The first electron miniband of a nonpolar ZnO/MgZnO superlattice with seven layers in 13.8 nm

At zero in-plane momentum, an electron's envelope u(z) has H = −(d/dz) p (d/dz) + V, with p = (38.1/m) meV nm² for a relative mass m. These model layers repeat without end:

layer | material | d (nm) | V (meV) | m
1 | Mg0.3Zn0.7O | 0.5 | 420 | 0.3
2 | ZnO | 4 | 0 | 0.24
3 | Mg0.1Zn0.9O | 0.8 | 140 | 0.26
4 | Mg0.3Zn0.7O | 0.5 | 420 | 0.3
5 | Mg0.1Zn0.9O | 4 | 140 | 0.26
6 | Mg0.3Zn0.7O | 0.5 | 420 | 0.3
7 | ZnO | 3.5 | 0 | 0.24

Enclose miniband 1 for all Bloch vectors, in meV.

All bounds are rounded outwards (lower ones down, upper ones up). Widths, gaps and percentages come from the printed bounds.

A free (Neumann) cut lets u jump, so it can only lower the levels. A hard (Dirichlet) one forces u = 0, and can only raise them. Neither leaves any dependence on the Bloch vector. Cutting all seven interfaces leaves boxes with levels V + p(jπ/d)², from j = 0 if free and j = 1 if hard. Here p ≈ 127, 158.75, 146.54, 127, 146.54, 127, 158.75 and pπ²/d² ≈ 5014, 97.9, 2260, 5014, 90.4, 5014, 128. Rounded outwards, the free levels start 0, 0 and the hard ones 98, 128.

Cutting through the middles of layers 1, 4 and 6 leaves three wells.

between layers | lowest free levels ≥ | lowest hard levels ≤
1 and 4 | 34.94, 145.87 | 58.71, 232.90
4 and 6 | 163.78 | 209.83
6 and 1 | 38.11 | 93.96

Sorted, these put miniband 1 in [34.94, 58.71] and miniband 2 above 38.11, which doesn't separate them.

Each level is certified by a count. A layer's solution with end values u and w gives ⟨H − E⟩ = a(u² + w²) − 2buw, where q = √(|E − V|/p), a = pq cot qd and b = pq/sin qd (hyperbolic if E < V). Adding these forms gives an exact Schur complement, a cyclic matrix in which neighbouring interfaces couple by −b (the last by +b if u is antiperiodic). So the levels below E number Σ ⌊qd/π⌋, over layers with E > V, plus that matrix's negative pivots (Wittrick–Williams).

By Floquet theory the bottom of miniband 1 is the first periodic level. At E = 40.59, with p and q unrounded in the later columns:

layer | E − V | q | qd | a | b
1 | −379.41 | 1.7284 | 0.864 | 314.295 | 224.936
2 | 40.59 | 0.5057 | 2.023 | −38.956 | 89.226
3 | −99.41 | 0.8236 | 0.659 | 208.946 | 170.560
4 | −379.41 | 1.7284 | 0.864 | 314.295 | 224.936
5 | −99.41 | 0.8236 | 3.295 | 121.028 | 8.964
6 | −379.41 | 1.7284 | 0.864 | 314.295 | 224.936
7 | 40.59 | 0.5057 | 1.770 | −16.188 | 81.888

From the interface before layer 1, the diagonal is 298.107, 275.339, 169.990, 523.241, 435.323, 435.323, 298.107 and the corner entry −81.888. These rounded entries have pivots 298, 106, 94.6, 216, 201, 435, 0.78, of the same signs as the exact ones, so the count is 0 + 0 = 0 and the bottom is above 40.59.

The top of miniband 1 is the first antiperiodic level. At E = 40.71:

layer | E − V | q | qd | a | b
1 | −379.29 | 1.7282 | 0.864 | 314.277 | 224.944
2 | 40.71 | 0.5064 | 2.026 | −39.311 | 89.488
3 | −99.29 | 0.8231 | 0.659 | 208.915 | 170.575
4 | −379.29 | 1.7282 | 0.864 | 314.277 | 224.944
5 | −99.29 | 0.8231 | 3.293 | 120.956 | 8.977
6 | −379.29 | 1.7282 | 0.864 | 314.277 | 224.944
7 | 40.71 | 0.5064 | 1.772 | −16.430 | 82.053

From the interface before layer 1, the diagonal is 297.847, 274.966, 169.604, 523.192, 435.233, 435.233, 297.847 and the corner entry 82.053. These rounded entries have pivots 298, 105, 93.4, 212, 196, 435, −0.075, of the same signs as the exact ones, so the count is 0 + 1 = 1 and the top is below 40.71.

Bisecting on the same count gives the levels for each choice of cut:

cut at | bottom ≥ | top ≤ | excess over the last row's width | time
every interface | 0 | 98 | 8.8×10⁴% | –
every barrier | 34.94 | 58.71 | 2.1×10⁴% | 0.7 s
middle of layer 1 only | 37.0 | 54.8 | 1.6×10⁴% | 0.3 s on average
middle of layer 2 only | 39.6 | 59.2 | 1.8×10⁴% | –
middle of layer 3 only | 28.8 | 47.1 | 1.6×10⁴% | –
middle of layer 4 only | 38.74 | 42.44 | 3233% | –
middle of layer 5 only | 40.599 | 40.710 | none to these digits | –
middle of layer 6 only | 37.55 | 41.99 | 3900% | –
middle of layer 7 only | 37.38 | 45.35 | 7080% | –
no cut | 40.599 | 40.710 | – | 0.3 s

The free cut in layer 1 loses about 3.6 at the bottom. Adding γu² just after it and subtracting γu² just before it changes nothing in the uncut crystal, but makes the bound 39.048 at γ = 20, 40.587 at γ = 40 and 28.275 at γ = 79 meV nm. These γ are chosen from the uncut crystal's edge state, as about half, once and twice its p(du/dz)/u ≈ 39.7 there.

With no cut, the bottom is also at most 40.600 and the top at least 40.709, so the width lies in [0.109, 0.111]. Miniband 2 starts in [66.268, 66.269], so the gap above lies in [25.558, 25.560].